A ring of 24 squares around 2/5 of a flux quantum

· · · A B · ·
· · · C · · ·
· D E F G · ·
H I J K L M ·
N O ○ P Q R S
T U V W X · ·

A flux f = 2/5 threads the hole ○, and the lettered unit squares are field-free, with Neumann walls. Bound the lowest eigenvalue λ₁ of the continuum magnetic Laplacian.

Bounds, including those on the difference between two levels, are rounded outwards (lower ones down, upper ones up). Gaps and that difference come from the printed bounds.

For an upper bound, let ψ have constant modulus, and let its phase change only across the strips from the hole to the outside: V of length 1; EJ and NO of length 2; PQRS of length 4. They add like resistors, to Σ1/length = 9/4, so λ₁ ≤ (4π/5)²/(24×9/4) ≤ 0.117.

From below, split ψ into its means on the squares and a remainder, which costs at least π². That gives 1/λ₁ ≤ 1/a + 1/π², where a is the lowest level of the squares' graph Laplacian, with the phase 4π/5 on UV. Less 0.0357, that matrix has these Gaussian pivots:

square | neighbours | diagonal | pivot
A | B C | 1.9643 | 1.964
B | A | 0.9643 | 0.455
C | A F | 1.9643 | 0.886
D | E I | 1.9643 | 1.964
E | D F J | 2.9643 | 2.455
F | C E G K | 3.9643 | 2.428
G | F L | 1.9643 | 1.552
H | I N | 1.9643 | 1.964
I | D H J O | 3.9643 | 2.818
J | E I K | 2.9643 | 1.915
K | F J L P | 3.9643 | 2.610
L | G K M Q | 3.9643 | 2.607
M | L R | 1.9643 | 1.581
N | H O T | 2.9643 | 2.320
O | I N U | 2.9643 | 1.750
P | K Q W | 2.9643 | 2.418
Q | L P R X | 3.9643 | 2.812
R | M Q S | 2.9643 | 1.701
S | R | 0.9643 | 0.376
T | N U | 1.9643 | 1.338
U | O T V | 2.9643 | 1.012
V | U W | 1.9643 | 0.976
W | P V X | 2.9643 | 1.566
X | Q W | 1.9643 | 0.0023

All 24 are positive, so a > 0.0357 and λ₁ ≥ 0.0355. On Crouzeix–Raviart triangles of diameter h:

h | edges | Liu's bound | linear Ritz | gap/Ritz | time
1 | 160 | 0.0387 | 0.0484 | 20% | 10 ms
1/2 | 608 | 0.0412 | 0.0451 | 8.6% | 30 ms
1/4 | 2368 | 0.0422 | 0.0439 | 3.9% | 50 ms
1/8 | 9344 | 0.04272 | 0.04334 | 1.4% | 0.3 s

Given Liu's bound on a higher level, Lehmann–Goerisch with quartic elements encloses two.

f | graph bound | given | λ₁ | λ₂ | strips' bound
1/10 | 0.00278 | λ₃ ≥ 0.245 | 0.003387 to 0.003388 | 0.1936 to 0.1938 | π²/1350 ≤ 0.00732
1/5 | 0.0107 | λ₃ ≥ 0.24 | 0.01311 to 0.01312 | 0.1832 to 0.1833 | 2π²/675 ≤ 0.0293
3/10 | 0.0227 | λ₃ ≥ 0.235 | 0.02762 to 0.02763 | 0.1662 to 0.1663 | π²/150 ≤ 0.0658
2/5 | 0.0355 | λ₃ ≥ 0.233 | 0.04302 to 0.04303 | 0.1479 to 0.1480 | 8π²/675 ≤ 0.117
9/20 | 0.0402 | λ₃ ≥ 0.232 | 0.04853 to 0.04854 | 0.1415 to 0.1416 | 3π²/200 ≤ 0.149
1/2 | 0.0419 | λ₃ ≥ 0.232 | 0.05061 to 0.05063 | 0.1391 to 0.1392 | π²/54 ≤ 0.183

At f = 1/2 they avoid crossing by 0.0884 to 0.0886, and the lower quartic state has these probabilities, in percent and uncertified:

  ·   ·   · 9.1 9.7   ·   ·
  ·   ·   · 7.6   ·   ·   ·
  · 3.7 4.6 5.8 6.0   ·   ·
2.0 2.6 3.9 4.8 5.4 5.8   ·
1.3 1.2   ○ 3.5 4.5 5.5 6.1
0.7 0.3 0.3 2.1 3.5   ·   ·